# A lower bound from local energies: one Se–H σ bond and two unpaired electrons of SeH⁺ at 1.46 Å

SeH⁺, with its nuclei 1.46 Å apart along z. We keep 4 electrons in 4 atom-centred combinations of ROHF/def2-TZVP orbitals of the triplet, and freeze the other 30. They are 1 = sp(Se→H), 2 = s(H), 3 = px(Se), 4 = py(Se). Only the Coulomb integrals (pp|qq) and the larger exchange integrals (pq|pq) are kept, and the mean field of the others is included in h.

H = Σ h_pq E_pq + ½ Σ (pq|rs) (E_pq E_rs − δ_qr E_ps), where E_pq = a†_p↑ a_q↑ + a†_p↓ a_q↓. It is defined by these rounded integrals, in units of 10 millihartree, with h_pq = h_qp and (pq|rs) = (qp|rs) = (rs|pq). Any others are zero.
h11 = −202, h22 = −183, h33 = −186, h44 = −186, h12 = −29
(11|11) = 53, (11|22) = 41, (11|33) = 43, (11|44) = 43, (22|22) = 79, (22|33) = 30, (22|44) = 30, (33|33) = 46, (33|44) = 40, (44|44) = 46
(13|13) = 4, (14|14) = 4, (34|34) = 3

Proved bounds are rounded outwards, and the gaps between them come from the printed numbers. Means, estimates and other approximate numbers below are rounded one at a time, so a list of them can miss its exact total in the last digit, and one that shows as zero may just be small. The bounds and gains that are used to compare choices come from unrounded coefficients, so a proof with rounded ones can differ from them. Choices that are combined are tuned again together, so their gains do not simply add.

The aim is to bound the lowest energy E with three up and one down electron from below, using only a guess at the sizes of the ground state's amplitudes.

## A trial state

For an upper bound use a Gutzwiller state ψ. Start from the determinant with these molecular orbitals, given as unnormalized combinations of orbitals 1 to 4:
two electrons in (10, 9, 0, 0)
one up electron in each of (0, 0, 1, 0) and (0, 0, 0, 1)
Expand it in occupations of the original orbitals, and multiply each term by g_p for every doubly occupied p, with g = (0.8, 0.8, 1, 1).
Let z1 be the number of electrons in orbital 1 minus one, m1 its up electrons minus its down electrons, and so on. Summing exactly over the determinants of ψ gives, after rounding,
⟨z⟩ ≈ (0.08, −0.08, 0.00, 0.00)
⟨z²⟩ ≈ (0.40, 0.40, 0.00, 0.00)
The off-diagonal elements of h contribute −56.409 to its energy and the rest of H −527.933, both rounded up, so E ≤ −584.34.

## One square for each pair of determinants

Choose any positive number u_I for each determinant I. If H connects I and J by the element t, take the vector v = u_J |I⟩ ± u_I |J⟩, with the sign of t. The nonnegative operator |t| v v†/(u_I u_J) has that same element, and has |t| u_J/u_I and |t| u_I/u_J on its diagonal. Subtracting one of these for every such pair leaves a diagonal operator, with the values
e_I = H_II − Σ_J |H_IJ| u_J/u_I, summed over J ≠ I.
So E is at least the lowest of these local energies, which is Barta's inequality. The off-diagonal elements of H are the h_pq, for an electron that moves between p and q, and the exchange integrals (pq|pq), for two opposite spins that change places or a pair that moves. Measure the local energies from −541, the lowest H_II, and write a determinant by what each orbital holds.

Taking every u = 1 gives Gershgorin's bound.

The lowest local energies are those of these determinants, and of any with the same sum:
|↑↓↑↑⟩: 0 − 2·29 = −58
|↓↑↑↑⟩: 8 − 2·29 − 2·4 = −58
|20↑↑⟩: 19 − 2·29 = −39
So E ≥ −541 − 58 = −599. The mean local energy, weighted by u², is about −12.63.
That mean is the energy of u itself when the signs are ignored, so no choice of u can give a bound above it.

## Improving the guess

Raising u for a determinant raises its own local energy and lowers its neighbours'. So u should grow where the local energy is lowest. Take u to be a product of factors g^f, like a Jastrow factor, where each f is a simple function of the occupations. These are the families to try:
- each orbital's charge: z1, z2, z3, z4
- Gutzwiller factors: z1², z2², z3², z4²
- each orbital's spin: m1, m2, m3, m4
- spins across the strong hops: m1 m2
- charges across the strong hops: z1 z2
- both ends of a strong hop charged: z1² z2²
- other pairs of charges: z1 z3, z1 z4, z2 z3, z3 z4
- other coupled spins: m1 m3, m1 m4, m3 m4
A family is promising if it accounts for much of the variation in the local energy. So each round shows the share of its variance, weighted by u², that a least-squares fit gains from the family. But the bound depends only on the lowest local energies, so a family helps only if it tells those determinants from their neighbours. The last column is the lowest local energy with that family added, when all the g are tuned to make it highest (computed, not proved). We take the best by that column, for up to four rounds. After each choice we tune the g with a preference for values near 1, round them, and then adjust them in steps of 0.01 to raise the bound. That preference, as well as the rounding, can leave the bound below the value in the table.

## Round 1

| family | share of the variance | lowest local energy |
| --- | --- | --- |
| each orbital's charge | 8% | −58.0 |
| Gutzwiller factors | 51% | −49.3 |
| each orbital's spin | 64% | −54.4 |
| spins across the strong hops | 54% | −49.3 |
| charges across the strong hops | 7% | −49.3 |
| both ends of a strong hop charged | 7% | −49.3 |
| other pairs of charges | 29% | −58.0 |
| other coupled spins | 51% | −54.4 |

Take Gutzwiller factors. Tuning, rounding and adjusting the g gives
u = 0.92^(z1²) · 0.92^(z2²)

The lowest local energies are those of these determinants, and of any with the same sum, where the ratios are shown rounded:
|↑↓↑↑⟩: 0 − 58·0.8464 ≈ −49.09
|↓↑↑↑⟩: 8 − 58·0.8464 − 8·1.0000 ≈ −49.09
|20↑↑⟩: 19 − 58·1.1815 ≈ −49.53
So E ≥ −541 − 49.53 = −590.53. The mean local energy, weighted by u², is about −12.35.

## Round 2

| family | share of the variance | lowest local energy |
| --- | --- | --- |
| each orbital's charge | 8% | −45.8 |
| each orbital's spin | 34% | −47.3 |
| spins across the strong hops | 24% | −49.3 |
| charges across the strong hops | 2% | −49.3 |
| both ends of a strong hop charged | 2% | −49.3 |
| other pairs of charges | 2% | −49.3 |
| other coupled spins | 36% | −47.3 |

Take each orbital's charge. Tuning, rounding and adjusting the g gives
u = 0.89^(z1²) · 0.88^(z2²) · 1.06^(z1) · 0.93^(z2)

The lowest local energies are those of these determinants, and of any with the same sum, where the ratios are shown rounded:
|↑↓↑↑⟩: 0 − 29·0.8927 − 29·0.6871 ≈ −45.81
|↓↑↑↑⟩: 8 − 29·0.8927 − 29·0.6871 − 8·1.0000 ≈ −45.81
|20↑↑⟩: 19 − 58·1.1202 ≈ −45.97
So E ≥ −541 − 45.98 = −586.98. The mean local energy, weighted by u², is about −12.61.

## Round 3

| family | share of the variance | lowest local energy |
| --- | --- | --- |
| each orbital's spin | 33% | −43.7 |
| spins across the strong hops | 22% | −45.8 |
| charges across the strong hops | 4% | −45.8 |
| both ends of a strong hop charged | 4% | −45.8 |
| other pairs of charges | 4% | −45.8 |
| other coupled spins | 38% | −43.7 |

Take each orbital's spin. Tuning, rounding and adjusting the g gives
u = 0.9^(z1²) · 0.9^(z2²) · 1.07^(z1) · 0.94^(z2) · 0.59^(m1) · 0.55^(m2) · 1.76^(m3) · 1.76^(m4)

The lowest local energies are those of these determinants, and of any with the same sum, where the ratios are shown rounded:
|↑↓↑↑⟩: 0 − 29·0.8595 − 29·0.6633 ≈ −44.16
|↓↑↑↑⟩: 8 − 29·0.9891 − 29·0.7633 − 8·0.1124 ≈ −43.72
|20↑↑⟩: 19 − 29·1.1635 − 29·1.0110 ≈ −44.06
So E ≥ −541 − 44.17 = −585.17. The mean local energy, weighted by u², is about −37.04.

## Round 4

| family | share of the variance | lowest local energy |
| --- | --- | --- |
| spins across the strong hops | 1% | −43.7 |
| charges across the strong hops | 1% | −43.7 |
| both ends of a strong hop charged | 1% | −43.7 |
| other pairs of charges | 1% | −43.7 |
| other coupled spins | 1% | −43.7 |

None of these beats the previous table's best by more than 2 millihartree, so stop.

## Where the slack is

The bound is about 0.83 below the upper bound. In ψ the squares account for 0.43 of that, and local energies above the lowest for 0.39. Rounding accounts for the remaining 0.01. A perfect u would give about −584.75 (computed, not proved), which is the lowest energy if every off-diagonal element of H is made negative. That is E itself, to these digits, so the fermions' signs cost nothing here.

## Result

So −585.17 ≤ E ≤ −584.34 is proved for this Hamiltonian. The window is 0.83 wide (about 8.3 millihartree). Diagonalizing in floating point gives E ≈ −584.75, which isn't part of the proof.

# The same method for one Se–H σ bond and two unpaired electrons of SeH⁺ at 2.55 Å

SeH⁺, with its nuclei 2.55 Å apart along z. We keep 4 electrons in 4 atom-centred combinations of ROHF/def2-TZVP orbitals of the triplet, and freeze the other 30. They are 1 = p(Se→H), 2 = s(H), 3 = px(Se), 4 = py(Se). Only the Coulomb integrals (pp|qq) and the larger exchange integrals (pq|pq) are kept, and the mean field of the others is included in h.

H = Σ h_pq E_pq + ½ Σ (pq|rs) (E_pq E_rs − δ_qr E_ps), where E_pq = a†_p↑ a_q↑ + a†_p↓ a_q↓. It is defined by these rounded integrals, in units of 10 millihartree, with h_pq = h_qp and (pq|rs) = (qp|rs) = (rs|pq). Any others are zero.
h11 = −178, h22 = −135, h33 = −175, h44 = −175, h12 = −6
(11|11) = 45, (11|22) = 25, (11|33) = 39, (11|44) = 39, (22|22) = 68, (22|33) = 20, (22|44) = 20, (33|33) = 46, (33|44) = 40, (44|44) = 46
(13|13) = 3, (14|14) = 3, (34|34) = 3

The aim is to bound the lowest energy E with three up and one down electron from below, using only a guess at the sizes of the ground state's amplitudes.

## A trial state

For an upper bound use a Gutzwiller state ψ. Start from the determinant with these molecular orbitals, given as unnormalized combinations of orbitals 1 to 4:
two electrons in (5, 3, 0, 0)
one up electron in each of (0, 0, 1, 0) and (0, 0, 0, 1)
Expand it in occupations of the original orbitals, and multiply each term by g_p for every doubly occupied p, with g = (0.4, 0.4, 1, 1).
Summing exactly over the determinants of ψ gives, after rounding,
⟨z⟩ ≈ (0.15, −0.15, 0.00, 0.00)
⟨z²⟩ ≈ (0.20, 0.20, 0.00, 0.00)
The off-diagonal elements of h contribute −8.696 to its energy and the rest of H −482.694, both rounded up, so E ≤ −491.39.

## One square for each pair of determinants

The off-diagonal elements of H are the h_pq, for an electron that moves between p and q, and the exchange integrals (pq|pq), for two opposite spins that change places or a pair that moves. Measure the local energies from −489, the lowest H_II, and write a determinant by what each orbital holds.

Taking every u = 1 gives Gershgorin's bound.

The lowest local energies are those of these determinants, and of any with the same sum:
|↑↓↑↑⟩: 0 − 2·6 = −12
|↓↑↑↑⟩: 6 − 2·6 − 2·3 = −12
|↑↑↑↓⟩: 6 − 2·3 = 0
So E ≥ −489 − 12 = −501. The mean local energy, weighted by u², is about 11.81.

## Improving the guess

Take u to be a product of factors g^f, like a Jastrow factor, where each f is a simple function of the occupations. These are the families to try:
- each orbital's charge: z1, z2, z3, z4
- Gutzwiller factors: z1², z2², z3², z4²
- each orbital's spin: m1, m2, m3, m4
- spins across the strong hops: m1 m2
- charges across the strong hops: z1 z2
- both ends of a strong hop charged: z1² z2²
- other pairs of charges: z1 z3, z1 z4, z2 z3, z3 z4
- other coupled spins: m1 m3, m1 m4, m3 m4
The last column is the lowest local energy with that family added, when all the g are tuned to make it highest (computed, not proved).

## Round 1

| family | share of the variance | lowest local energy |
| --- | --- | --- |
| each orbital's charge | 38% | −12.0 |
| Gutzwiller factors | 60% | −6.7 |
| each orbital's spin | 15% | −9.9 |
| spins across the strong hops | 1% | −6.7 |
| charges across the strong hops | 4% | −6.7 |
| both ends of a strong hop charged | 4% | −6.7 |
| other pairs of charges | 20% | −12.0 |
| other coupled spins | 11% | −9.9 |

Take Gutzwiller factors. Tuning, rounding and adjusting the g gives
u = 0.75^(z1²) · 0.74^(z2²)

The lowest local energies are those of these determinants, and of any with the same sum, where the ratios are shown rounded:
|↑↓↑↑⟩: 0 − 12·0.555 ≈ −6.66
|↓↑↑↑⟩: 6 − 12·0.555 − 6·1.000 ≈ −6.66
|20↑↑⟩: 15 − 12·1.802 ≈ −6.62
So E ≥ −489 − 6.66 = −495.66. The mean local energy, weighted by u², is about 8.59.

## Round 2

| family | share of the variance | lowest local energy |
| --- | --- | --- |
| each orbital's charge | 35% | −4.9 |
| each orbital's spin | 1% | −5.6 |
| spins across the strong hops | 0% | −6.7 |
| charges across the strong hops | 3% | −6.7 |
| both ends of a strong hop charged | 3% | −6.7 |
| other pairs of charges | 3% | −6.7 |
| other coupled spins | 3% | −5.6 |

Take each orbital's charge. Tuning, rounding and adjusting the g gives
u = 0.6^(z1²) · 0.59^(z2²) · 1.3^(z1) · 0.76^(z2)

The lowest local energies are those of these determinants, and of any with the same sum, where the ratios are shown rounded:
|↑↓↑↑⟩: 0 − 6·0.60553 − 6·0.20695 ≈ −4.87
|↓↑↑↑⟩: 6 − 6·1.00000 − 6·0.60553 − 6·0.20695 ≈ −4.87
|20↑↑⟩: 15 − 12·1.6515 ≈ −4.82
So E ≥ −489 − 4.88 = −493.88. The mean local energy, weighted by u², is about 5.61.

## Round 3

| family | share of the variance | lowest local energy |
| --- | --- | --- |
| each orbital's spin | 2% | −3.9 |
| spins across the strong hops | 0% | −4.9 |
| charges across the strong hops | 9% | −4.9 |
| both ends of a strong hop charged | 9% | −4.9 |
| other pairs of charges | 9% | −4.9 |
| other coupled spins | 4% | −3.9 |

Take each orbital's spin. Tuning, rounding and adjusting the g gives
u = 0.7^(z1²) · 0.55^(z2²) · 1.26^(z1) · 0.73^(z2) · 1.04^(z3) · 1.04^(z4) · 0.88^(m1) · 0.65^(m2) · 1.33^(m3) · 1.33^(m4)

The lowest local energies are those of these determinants, and of any with the same sum, where the ratios are shown rounded:
|↑↓↑↑⟩: 0 − 6·0.4908 − 6·0.1648 ≈ −3.93
|↑↑↑↓⟩: 6 − 3·2.284 − 3·1.000 ≈ −3.85
|20↑↑⟩: 15 − 6·2.037 − 6·1.112 ≈ −3.89
So E ≥ −489 − 3.94 = −492.94. The mean local energy, weighted by u², is about 1.67.

## Round 4

| family | share of the variance | lowest local energy |
| --- | --- | --- |
| spins across the strong hops | 9% | −3.9 |
| charges across the strong hops | 9% | −3.9 |
| both ends of a strong hop charged | 9% | −3.9 |
| other pairs of charges | 9% | −3.9 |
| other coupled spins | 9% | −3.9 |

None of these beats the previous table's best by more than 2 millihartree, so stop.

## Where the slack is

The bound is about 1.55 below the upper bound. In ψ the squares account for 1.46 of that, and local energies above the lowest for 0.09. A perfect u would give about −492.88 (computed, not proved), which is the lowest energy if every off-diagonal element of H is made negative. That is E itself, to these digits, so the fermions' signs cost nothing here.

## Result

So −492.94 ≤ E ≤ −491.39 is proved for this Hamiltonian. The window is 1.55 wide (about 16 millihartree). Diagonalizing in floating point gives E ≈ −492.88, which isn't part of the proof.

# The same method for 5 electrons in 4 orbitals of the phenoxy radical with its O–C2 bond stretched to 1.75 Å

The phenoxy radical (C₆H₅O, SMILES [O]c1ccccc1, with its heavy atoms numbered from the left), with its O–C2 bond stretched from 1.24 to 1.75 Å. It lies in the yz plane. We keep 5 electrons in 4 atom-centred combinations of ROHF/6-31G orbitals of the doublet, and freeze the other 44. They are 1 = py(O), 2 = sp(O→C2), 3 = sp(C2→O), 4 = px(O). Only the Coulomb integrals (pp|qq) and the larger exchange integrals (pq|pq) are kept, and the mean field of the others is included in h.

H = Σ h_pq E_pq + ½ Σ (pq|rs) (E_pq E_rs − δ_qr E_ps), where E_pq = a†_p↑ a_q↑ + a†_p↓ a_q↓. It is defined by these rounded integrals, in units of 10 millihartree, with h_pq = h_qp and (pq|rs) = (qp|rs) = (rs|pq). Any others are zero.
h11 = −313, h22 = −331, h33 = −191, h44 = −313, h23 = −26
(11|11) = 78, (11|22) = 73, (11|33) = 35, (11|44) = 71, (22|22) = 88, (22|33) = 42, (22|44) = 74, (33|33) = 73, (33|44) = 35, (44|44) = 79
(12|12) = 5, (14|14) = 4, (24|24) = 5

The aim is to bound the lowest energy E with three up and two down electrons from below, using only a guess at the sizes of the ground state's amplitudes.

## A trial state

For an upper bound use a Gutzwiller state ψ. Start from the determinant with these molecular orbitals, given as unnormalized combinations of orbitals 1 to 4:
two electrons in each of (1, 0, 0, 0) and (0, 10, 7, 0)
one up electron in (0, 0, 0, 1)
Expand it in occupations of the original orbitals, and multiply each term by g_p for every doubly occupied p, with g = (1, 0.7, 0.7, 1).
Summing exactly over the determinants of ψ gives, after rounding,
⟨z⟩ ≈ (1.00, 0.23, −0.23, 0.00)
⟨z²⟩ ≈ (1.00, 0.38, 0.38, 0.00)
The off-diagonal elements of h contribute −47.825 to its energy and the rest of H −876.627, both rounded up, so E ≤ −924.45.

## One square for each pair of determinants

The off-diagonal elements of H are the h_pq, for an electron that moves between p and q, and the exchange integrals (pq|pq), for two opposite spins that change places or a pair that moves. Measure the local energies from −888, the lowest H_II, and write a determinant by what each orbital holds.

Taking every u = 1 gives Gershgorin's bound.

The lowest local energies are those of these determinants, and of any with the same sum:
|2↑↓↑⟩: 0 − 2·26 = −52
|↑↑↓2⟩: 2 − 2·26 = −50
|2↓↑↑⟩: 5 − 2·26 − 5 = −52
So E ≥ −888 − 52 = −940. The mean local energy, weighted by u², is about −4.58.

## Improving the guess

Take u to be a product of factors g^f, like a Jastrow factor, where each f is a simple function of the occupations. These are the families to try:
- each orbital's charge: z1, z2, z3, z4
- Gutzwiller factors: z1², z2², z3², z4²
- each orbital's spin: m1, m2, m3, m4
- spins across the strong hops: m2 m3
- charges across the strong hops: z2 z3
- both ends of a strong hop charged: z2² z3²
- other pairs of charges: z1 z2, z1 z3, z1 z4, z2 z4
- other coupled spins: m1 m2, m1 m4, m2 m4
The last column is the lowest local energy with that family added, when all the g are tuned to make it highest (computed, not proved).

## Round 1

| family | share of the variance | lowest local energy |
| --- | --- | --- |
| each orbital's charge | 57% | −52.0 |
| Gutzwiller factors | 45% | −44.6 |
| each orbital's spin | 5% | −49.8 |
| spins across the strong hops | 23% | −44.6 |
| charges across the strong hops | 18% | −44.6 |
| both ends of a strong hop charged | 10% | −44.6 |
| other pairs of charges | 30% | −52.0 |
| other coupled spins | 2% | −52.0 |

Take Gutzwiller factors. Tuning, rounding and adjusting the g gives
u = 0.92^(z2²) · 0.93^(z3²)

The lowest local energies are those of these determinants, and of any with the same sum, where the ratios are shown rounded:
|2↑↓↑⟩: 0 − 52·0.8556 ≈ −44.49
|2↓↑↑⟩: 5 − 52·0.8556 − 5·1.0000 ≈ −44.49
|220↑⟩: 16 − 52·1.1688 ≈ −44.78
So E ≥ −888 − 44.78 = −932.78. The mean local energy, weighted by u², is about −6.14.

## Round 2

| family | share of the variance | lowest local energy |
| --- | --- | --- |
| each orbital's charge | 35% | −38.1 |
| each orbital's spin | 8% | −43.4 |
| spins across the strong hops | 13% | −44.6 |
| charges across the strong hops | 36% | −44.6 |
| both ends of a strong hop charged | 3% | −44.6 |
| other pairs of charges | 34% | −38.1 |
| other coupled spins | 3% | −44.6 |

Take other pairs of charges. Tuning, rounding and adjusting the g gives
u = 0.95^(z2²) · 0.74^(z3²) · 1.88^(z1 z2) · 1.38^(z1 z3) · 1.14^(z1 z4) · 1.3^(z2 z4)

The lowest local energies are those of these determinants, and of any with the same sum, where the ratios are shown rounded:
|2↑↓↑⟩: 0 − 26·0.9577 − 26·0.5160 ≈ −38.32
|2↓↑↑⟩: 5 − 26·0.9577 − 26·0.5160 − 5·1.0000 ≈ −38.32
|220↑⟩: 16 − 52·1.0442 ≈ −38.30
So E ≥ −888 − 38.32 = −926.32. The mean local energy, weighted by u², is about −14.14.

## Round 3

| family | share of the variance | lowest local energy |
| --- | --- | --- |
| each orbital's charge | 28% | −38.0 |
| each orbital's spin | 14% | −36.8 |
| spins across the strong hops | 22% | −38.1 |
| charges across the strong hops | 28% | −38.0 |
| both ends of a strong hop charged | 6% | −38.1 |
| other coupled spins | 4% | −38.1 |

Take each orbital's spin. Tuning, rounding and adjusting the g gives
u = 0.99^(z2²) · 0.72^(z3²) · 1.88^(z1 z2) · 1.37^(z1 z3) · 1.18^(z1 z4) · 1.3^(z2 z4) · 0.72^(m2) · 0.68^(m3) · 2.06^(m4)

The lowest local energies are those of these determinants, and of any with the same sum, where the ratios are shown rounded:
|220↑⟩: 16 − 26·1.082 − 26·0.966 ≈ −37.25
|↑202⟩: 19 − 26·1.143 − 26·1.019 ≈ −37.21
|202↑⟩: 66 − 26·2.0384 − 26·1.8182 − 5·0.5328 ≈ −36.94
So E ≥ −888 − 37.25 = −925.25. The mean local energy, weighted by u², is about −18.47.

## Round 4

| family | share of the variance | lowest local energy |
| --- | --- | --- |
| each orbital's charge | 18% | −36.7 |
| spins across the strong hops | 4% | −36.8 |
| charges across the strong hops | 18% | −36.7 |
| both ends of a strong hop charged | 5% | −36.8 |
| other coupled spins | 4% | −36.8 |

None of these beats the previous table's best by more than 2 millihartree, so stop.

## Where the slack is

The bound is about 0.80 below the upper bound. In ψ the squares account for 0.50 of that, and local energies above the lowest for 0.30. A perfect u would give about −924.74 (computed, not proved), which is the lowest energy if every off-diagonal element of H is made negative. That is E itself, to these digits, so the fermions' signs cost nothing here.

## Result

So −925.25 ≤ E ≤ −924.45 is proved for this Hamiltonian. The window is 0.80 wide (about 8.0 millihartree). Diagonalizing in floating point gives E ≈ −924.74, which isn't part of the proof.

# The same method for 6 electrons in 6 orbitals of the molecule [OH][MgH] with its O–Mg bond stretched to 1.90 Å

The molecule H₂MgO (SMILES [OH][MgH]), with its O–Mg bond stretched from 1.68 to 1.90 Å. It lies along z. Bond lengths in Å: O–H3 0.95. We keep 6 electrons in 6 atom-centred combinations of RHF/6-31G orbitals, and freeze the other 16. They are 1 = sp(O→H3), 2 = s(H3), 3 = px(O), 4 = py(O), 5 = px(Mg), 6 = py(Mg). Only the Coulomb integrals (pp|qq) and the larger exchange integrals (pq|pq) are kept, and the mean field of the others is included in h.

H = Σ h_pq E_pq + ½ Σ (pq|rs) (E_pq E_rs − δ_qr E_ps), where E_pq = a†_p↑ a_q↑ + a†_p↓ a_q↓. It is defined by these rounded integrals, in units of 10 millihartree, with h_pq = h_qp and (pq|rs) = (qp|rs) = (rs|pq). Any others are zero.
h11 = −427, h22 = −252, h33 = −368, h44 = −368, h55 = −112, h66 = −112, h12 = −47, h35 = −6, h46 = −6
(11|11) = 106, (11|22) = 55, (11|33) = 77, (11|44) = 77, (11|55) = 20, (11|66) = 20, (22|22) = 81, (22|33) = 43, (22|44) = 43, (22|55) = 16, (22|66) = 16, (33|33) = 75, (33|44) = 68, (33|55) = 21, (33|66) = 21, (44|44) = 75, (44|55) = 21, (44|66) = 21, (55|55) = 26, (55|66) = 23, (66|66) = 26
(13|13) = 8, (14|14) = 8, (34|34) = 4

The aim is to bound the lowest energy E with three up and three down electrons from below, using only a guess at the sizes of the ground state's amplitudes.

## A trial state

For an upper bound use a Gutzwiller state ψ. Start from the determinant with these molecular orbitals, given as unnormalized combinations of orbitals 1 to 6:
two electrons in each of (20, 13, 0, 0, 0, 0), (0, 0, 20, 0, 3, 0) and (0, 0, 0, 20, 0, 3)
Expand it in occupations of the original orbitals, and multiply each term by g_p for every doubly occupied p, with g = (0.8, 0.85, 0.7, 0.7, 0.7, 0.7).
Summing exactly over the determinants of ψ gives, after rounding,
⟨z⟩ ≈ (0.32, −0.32, 0.91, 0.91, −0.91, −0.91)
⟨z²⟩ ≈ (0.48, 0.48, 0.92, 0.92, 0.92, 0.92)
The off-diagonal elements of h contribute −97.389 to its energy and the rest of H −1208.678, both rounded up, so E ≤ −1306.06.

## One square for each pair of determinants

The off-diagonal elements of H are the h_pq, for an electron that moves between p and q, and the exchange integrals (pq|pq), for two opposite spins that change places or a pair that moves. Measure the local energies from −1222, the lowest H_II, and write a determinant by what each orbital holds.

Taking every u = 1 gives Gershgorin's bound.

The lowest local energies are those of these determinants, and of any with the same sum:
|202200⟩: 0 − 2·47 − 4·6 = −118
|↑↓2200⟩: 4 − 2·47 − 4·6 = −114
|202↑0↓⟩: 6 − 2·47 − 4·6 = −112
So E ≥ −1222 − 118 = −1340. The mean local energy, weighted by u², is about 82.05.

## Improving the guess

Take u to be a product of factors g^f, like a Jastrow factor, where each f is a simple function of the occupations. These are the families to try:
- each orbital's charge: z1, z2, z3, z4, z5, z6
- Gutzwiller factors: z1², z2², z3², z4², z5², z6²
- spins across the strong hops: m1 m2
- charges across the strong hops: z1 z2
- both ends of a strong hop charged: z1² z2²
- other pairs of charges: z1 z3, z1 z4, z2 z3, z2 z4, z3 z4, z5 z6
- other coupled spins: m1 m3, m1 m4, m3 m4, m3 m5, m4 m6
The last column is the lowest local energy with that family added, when all the g are tuned to make it highest (computed, not proved).

## Round 1

| family | share of the variance | lowest local energy |
| --- | --- | --- |
| each orbital's charge | 82% | −98.2 |
| Gutzwiller factors | 3% | −110.0 |
| spins across the strong hops | 6% | −116.0 |
| charges across the strong hops | 4% | −116.0 |
| both ends of a strong hop charged | 0% | −116.0 |
| other pairs of charges | 7% | −104.2 |
| other coupled spins | 1% | −112.7 |

Take each orbital's charge. Tuning, rounding and adjusting the g gives
u = 1.12^(z1) · 0.9^(z2) · 2.01^(z3) · 2.01^(z4) · 0.5^(z5) · 0.5^(z6)

The lowest local energies are those of these determinants, and of any with the same sum, where the ratios are shown rounded:
|↑↓2200⟩: 4 − 47·1.2444 − 47·0.8036 − 24·0.2488 ≈ −98.23
|202↑0↓⟩: 6 − 94·0.80357 − 6·4.02000 − 18·0.24876 ≈ −98.13
|↑↓2↑0↓⟩: 32 − 47·1.2444 − 47·0.8036 − 6·4.0200 − 18·0.2488 ≈ −92.85
So E ≥ −1222 − 98.23 = −1320.23. The mean local energy, weighted by u², is about −35.75.

## Round 2

| family | share of the variance | lowest local energy |
| --- | --- | --- |
| Gutzwiller factors | 9% | −91.0 |
| spins across the strong hops | 23% | −91.1 |
| charges across the strong hops | 5% | −91.3 |
| both ends of a strong hop charged | 1% | −91.1 |
| other pairs of charges | 20% | −95.3 |
| other coupled spins | 10% | −98.1 |

Take Gutzwiller factors. Tuning, rounding and adjusting the g gives
u = 0.68^(z2) · 2.01^(z3) · 2.01^(z4) · 0.61^(z5) · 0.61^(z6) · 0.93^(z1²) · 0.92^(z2²) · 0.92^(z3²) · 0.92^(z4²) · 0.92^(z5²) · 0.92^(z6²)

The lowest local energies are those of these determinants, and of any with the same sum, where the ratios are shown rounded:
|↑↓2200⟩: 4 − 47·1.2582 − 47·0.5818 − 24·0.3586 ≈ −91.09
|202↑0↓⟩: 6 − 94·0.7948 − 6·2.7890 − 12·0.3586 − 6·0.2569 ≈ −91.29
|200220⟩: 71 − 94·0.7948 − 12·3.8931 − 8·4.0401 − 12·0.3586 − 4·1.0000 ≈ −91.05
So E ≥ −1222 − 91.29 = −1313.29. The mean local energy, weighted by u², is about −16.14.

## Round 3

| family | share of the variance | lowest local energy |
| --- | --- | --- |
| spins across the strong hops | 9% | −91.0 |
| charges across the strong hops | 15% | −90.5 |
| both ends of a strong hop charged | 2% | −91.0 |
| other pairs of charges | 20% | −85.1 |
| other coupled spins | 5% | −91.0 |

Take other pairs of charges. Tuning, rounding and adjusting the g gives
u = 1.11^(z1) · 0.56^(z2) · 2.51^(z3) · 2.51^(z4) · 0.51^(z5) · 0.51^(z6) · 0.91^(z1²) · 0.91^(z2²) · 0.96^(z3²) · 0.96^(z4²) · 0.96^(z5²) · 0.96^(z6²) · 0.99^(z1 z3) · 0.99^(z1 z4) · 1.16^(z2 z3) · 1.16^(z2 z4) · 1.2^(z3 z4) · 0.72^(z5 z6)

The lowest local energies are those of these determinants, and of any with the same sum, where the ratios are shown rounded:
|202200⟩: 0 − 94·0.8364 − 24·0.2990 ≈ −85.80
|202↑0↓⟩: 6 − 94·0.7138 − 6·3.3445 − 12·0.2583 − 6·0.2539 ≈ −85.79
|022200⟩: 85 − 94·1.7434 − 24·0.2178 − 16·0.0989 ≈ −85.69
So E ≥ −1222 − 85.8 = −1307.8. The mean local energy, weighted by u², is about −25.63.

## Round 4

| family | share of the variance | lowest local energy |
| --- | --- | --- |
| spins across the strong hops | 9% | −85.1 |
| charges across the strong hops | 0% | −85.1 |
| both ends of a strong hop charged | 1% | −85.1 |
| other coupled spins | 5% | −85.0 |

None of these beats the previous table's best by more than 2 millihartree, so stop.

## Where the slack is

The bound is about 1.74 below the upper bound. In ψ the squares account for 1.01 of that, and local energies above the lowest for 0.72. Rounding accounts for the remaining 0.01. A perfect u would give about −1306.57 (computed, not proved), which is the lowest energy if every off-diagonal element of H is made negative. That is E itself, to these digits, so the fermions' signs cost nothing here.

## Result

So −1307.80 ≤ E ≤ −1306.06 is proved for this Hamiltonian. The window is 1.74 wide (about 17 millihartree). Diagonalizing in floating point gives E ≈ −1306.57, which isn't part of the proof.